Second-order bounds on the dipole moment μ_z of thioformaldehyde

Thioformaldehyde, H₂CS, is planar (yz), with C–S in that order along the twofold axis z. It has C–H = 1.10 Å, C–S = 1.61 Å and ∠HCS = 123°. Ĥ is the Coulomb Hamiltonian of 10 electrons (14 more are frozen) in 9 orbitals: 6a₁² 2b₂² 7a₁² 2b₁² 3b₂² of Hartree–Fock (RHF) in cc-pVDZ, and the 4 virtual combinations closest to the STO-3G space. Its rounded integrals define a finite-basis problem, not the continuum one. Energies are in Eh, with totals counted from E(RHF) = −436.529 Eh. The Fock levels are 6a₁ −0.809 (38% on C), 2b₂ −0.633 (53% on C), 7a₁ −0.538 (64% on S), 2b₁ −0.415 (59% on S), 3b₂ −0.348 (91% on S), 3b₁ 0.148 (59% on C), 8a₁ 0.502 (42% on C), 4b₂ 0.615 (52% on H) and 9a₁ 0.622 (47% on C). Percentages are uncertified weights of orbitals on sets of like atoms and, below, of vectors in excitations i → a of the RHF determinant (only the largest are listed).

ψ is the lowest of 1408 ¹A₁ states (in C₂v), and A is the dipole moment μ_z, Σqz over all charges q, about the centre of nuclear charge (in D). Operators are projected on these states. Enclose ⟨A⟩ in ψ with a width quadratic in the error of the trial states φ: the normalized Møller–Plesset wavefunctions through a given order. A sharp floor under the second level may be used. Bounds are rounded outwards. Widths are taken from the printed bounds; other table entries, intermediate steps and diagnostics use unrounded values.

As exceptions, shares of the width and ratios quoted in the text come from the printed numbers. The bound s on the sine of φ's angle to ψ is rounded up.

The one-electron matrix of A has the rounded eigenvalues −4.96, −2.92, −2.49, 0.99, 4.6, 4.73, 6.17, 7.83, 8.14, and the frozen electrons add −14.75. Filling the unrounded ones from either end with 5 pairs gives A₋ = −24.4 ≤ A ≤ A₊ = 48.2. The second ¹A₁ level (84% 2b₁ → 3b₁), rounded down, is β = 0.266. A verified Cholesky factorization of Ĥ − β plus a rank-one term proves that only ψ lies below it (this step needs the whole matrix, and is not timed below). Let E and a be the means in φ, r = (Ĥ − E)φ, σ = ‖r‖ and f = (A − a)φ. By Temple and Eckart, the sine of φ's angle to ψ is at most s = σ/√(σ² + (β − E)²).

For x ⊥ φ, subtracting [Ĥ, |x⟩⟨φ| − |φ⟩⟨x|] from A leaves ⟨A⟩ unchanged since ψ is an eigenstate (the hypervirial theorem). In φ, the mean becomes a′ = a − 2⟨r, x⟩ and the spread ρ = ‖f − Kx‖, where K is Ĥ − E projected off φ. Splitting ψ along and across φ then puts ⟨A⟩ between a′ ∓ 2sρ + s²(A∓ − a′ ∓ 2σ‖x‖), and solving Kx ≈ f removes the term linear in s.

Order 4 has E = −0.0829 and σ = 0.01195, so s = 0.01195/√(0.01195² + 0.3489²) ≈ 0.0343. It has a = −1.5924, ‖f‖ = 6.343 and ⟨r, f⟩ = −0.000353. On f, K has mean 0.69729 and root mean square 0.72271, so the best multiple is x = (0.69729/0.72271²) f = 1.34 f, with ρ = 6.343×√(1 − (0.69729/0.72271)²) ≈ 1.67. With x minimizing ρ among m vectors f, Kf, …:
m | ms | ρ | ‖x‖ | a′ | 2sρ | lower | upper
0 | – | 6.34 | 0 | −1.5924 | 0.434 | −2.06 | −1.10
1 | 8 | 1.67 | 8.47 | −1.5915 | 0.114 | −1.74 | −1.41
2 | 26 | 1.34 | 8.91 | −1.5875 | 0.0919 | −1.71 | −1.43
4 | 46 | 0.764 | 9.88 | −1.5831 | 0.0523 | −1.67 | −1.47
8 | 70 | 0.113 | 10.7 | −1.5779 | 0.00774 | −1.62 | −1.51
16 | 100 | 0.00242 | 10.8 | −1.5777 | 0.000165 | −1.605 | −1.518
32 | 140 | 6.09×10⁻⁷ | 10.8 | −1.5777 | 4.17×10⁻⁸ | −1.605 | −1.519

At m = 16 the bounds are −1.5777 − 0.000165 − 0.00117×(22.82 + 0.26) and −1.5777 + 0.000165 + 0.00117×(49.78 + 0.26). The two terms in ρ are then 0.38% of the width, against 90% at m = 0. The last x is 64% 2b₁ → 3b₁, 13% 7a₁ → 8a₁ and 7.8% 3b₂ → 4b₂, and its largest contributions to a′ − a are −0.0059 (3b₂ → 4b₂), −0.0057 (7a₁ → 8a₁) and 0.0041 (2b₁² → 3b₁²).

Diagonalization gives −1.5776, from which these errors are counted. Each row uses the first m within 15% of its best width (before clipping to A's range), and the last column divides its width by 0.520, the distance from RHF's −2.098 to the uncertified true −1.578 (A₋ or A₊ marks a bound no better than that):
φ | dimension | σ | s | error of a | of the last a′ | width at m = 0 | m used | lower | upper | relative width
RHF | 1 | 0.352 | 0.799 | −0.52 | 0.19 | 66 | 1 | A₋ | 40 | 120
order 1 | 73 | 0.126 | 0.347 | −0.43 | 0.027 | 19 | 4 | −6 | 6 | 23
order 2 | 737 | 0.0513 | 0.147 | −0.089 | 0.00099 | 5.4 | 8 | −2.2 | −0.4 | 3.5
order 3 | 1357 | 0.0239 | 0.0683 | −0.057 | 0.00014 | 2.2 | 8 | −1.71 | −1.32 | 0.75
order 4 | 1408 | 0.0119 | 0.0343 | −0.015 | −6.1×10⁻⁵ | 0.96 | 16 | −1.605 | −1.518 | 0.17
order 6 | 1408 | 0.00362 | 0.0104 | −0.0025 | −1.2×10⁻⁵ | 0.28 | 16 | −1.5802 | −1.5722 | 0.015
order 8 | 1408 | 0.00133 | 0.00380 | −0.00029 | −1.9×10⁻⁶ | 0.098 | 16 | −1.5780 | −1.5769 | 0.0021

From order 1 to order 8, s falls 91-fold, the plain width 190-fold and the corrected one 11000-fold. The RHF value, −2.097895, is first excluded by order 3, and order 8 proves that correlation in this space raises ⟨A⟩ by 0.5198 to 0.5210 D. ⟨A⟩ is negative, as order 2 is the first to prove. Of the uncertified shift, 0.520, changes of occupation (chiefly 2b₂ −0.020, 7a₁ −0.021, 2b₁ −0.072, 3b₁ +0.075 and 4b₂ +0.020) supply 0.246. The other 0.274 is off-diagonal, A_pq times the density matrix, with its largest terms from 2b₁–3b₁ (2×3.55×0.0453 ≈ 0.32) and 3b₂–4b₂ (2×1.89×0.0139 ≈ 0.053).

Changing C–S from 1.61 Å, with new orbitals, order 8 gives:
C–S | RHF | range | s | m | ρ | a′ | lower | upper
1.40 Å | −1.49 | [−24.1, 43.5] | 0.00085 | 16 | 0.00087 | −1.208108 | −1.208126 | −1.208074
1.90 Å | −3.09 | [−24.3, 56.2] | 0.040 | 16 | 0.0073 | −2.00 | −2.05 | −1.91
2.20 Å | −4.36 | [−25.7, 67.2] | 0.22 | 16 | 0.060 | −2.4 | −3.6 | 1.0
2.60 Å | −4.52 | [−31, 81] | 0.62 | 1 | 3.1 | −4 | −19 | 33

So ⟨A⟩ falls at each step up to 1.90 Å.